Entropy of the six-colouring problem on the king's-move lattice

The infinite king's-move lattice has a site at each integer (x,y). Bonds join sites that differ by (1,0), (0,1), (1,−1) or (1,1). Each site has one of the colours a, b, c, d, e, f, and δᵢⱼ is 1 for equal colours and 0 otherwise. The Boltzmann weight has a factor (1 − δᵢⱼ) for each bond. Z sums these weights on a box of N sites with free boundaries. Bound p = lim (ln Z)/N, the entropy per site.

Bounds are rounded outwards (lower ones down, upper ones up). Gaps and percentages come from the printed numbers.

Order the sites by y, then x, and write the weight as a product of one factor W per site, which depends on that site and on a few earlier ones, its shield. Summing over the last site turns its W into a number R(shield), and so on backwards, so each site multiplies Z by between min R and max R. Moving a positive factor from some sites in one W to their translates in another leaves p unchanged, and can make R more even. Site 0 is the origin, and its shield is the first k of 1, 2, … = (−1,0), (1,−1), (0,−1), (−1,−1), (2,−1), (−2,0), (3,−1), (−3,0), (4,−1), (−4,0). Shield states are listed up to permuting the colours. States that break an exclusion within the shield cannot occur, and are left out.

With nothing moved, only the sites that interact with site 0 matter.
With the exclusion already obeyed on 1–3, 2–3, 1–4 and 3–4, W = (1 − δ₀₁)(1 − δ₀₂)(1 − δ₀₃)(1 − δ₀₄), so R(aabc) = R(abcb) = 3, R(abcd) = 2.
Hence 2 ≤ e^p ≤ 3, and 0.693 ≤ p ≤ 1.099.

At k = 6, move factors from 1,2 to 0,5; 2,4 to 0,6 and 3,5 to 6,0.
With the exclusion already obeyed on 1–3, 2–3, 1–4, 3–4, 2–5, 1–6 and 4–6, W = (1 − δ₀₁)(1 − δ₀₂)(1 − δ₀₃)(1 − δ₀₄) · (7/5)^(δ₀₅ + δ₀₆ − δ₁₂ − δ₂₄) · (7/8)^(δ₀₆ − δ₃₅). The 27 sums run from R(abcdab) = 2 to R(abcdee) = 343/200 + 1 = 543/200.
Hence 2 ≤ e^p ≤ 543/200, and 0.693 ≤ p ≤ 0.999.

Next, arbitrary moved factors are optimized for each side separately, the lower one by a local search. The upper bound is then the Markov entropy decomposition, which replaces the entropy per site by that of a site given its shield. Gaps are relative to Δ ≈ 0.885, the midpoint of the best bounds.
k | shield states | p ≥ | p ≤ | gap/Δ | time
4 | 3 | 0.693 | 1.099 | 46% | 0.05 s
5 | 10 | 0.693 | 1.099 | 46% | 0.06 s
6 | 27 | 0.693 | 0.951 | 29% | 0.06 s
7 | 113 | 0.846 | 0.946 | 11% | 0.09 s
8 | 503 | 0.847 | 0.946 | 11% | 0.2 s
9 | 2,337 | 0.852 | 0.920 | 7.7% | 0.7 s
10 | 11,167 | 0.855 | 0.915 | 6.8% | 19 s

Adding (3,−1) at k = 7 divides the gap by 2.6, while adding (2,−1) at k = 5 doesn't change it to the digits shown. The Bethe approximation, 1.0625, lies 17% of Δ above the best upper bound. At k = 8, the upper bound is 1.099 with nothing moved, no better with one-site factors, 0.956 with pairs, no better with triples and 0.946 with four-site factors, as with all factors.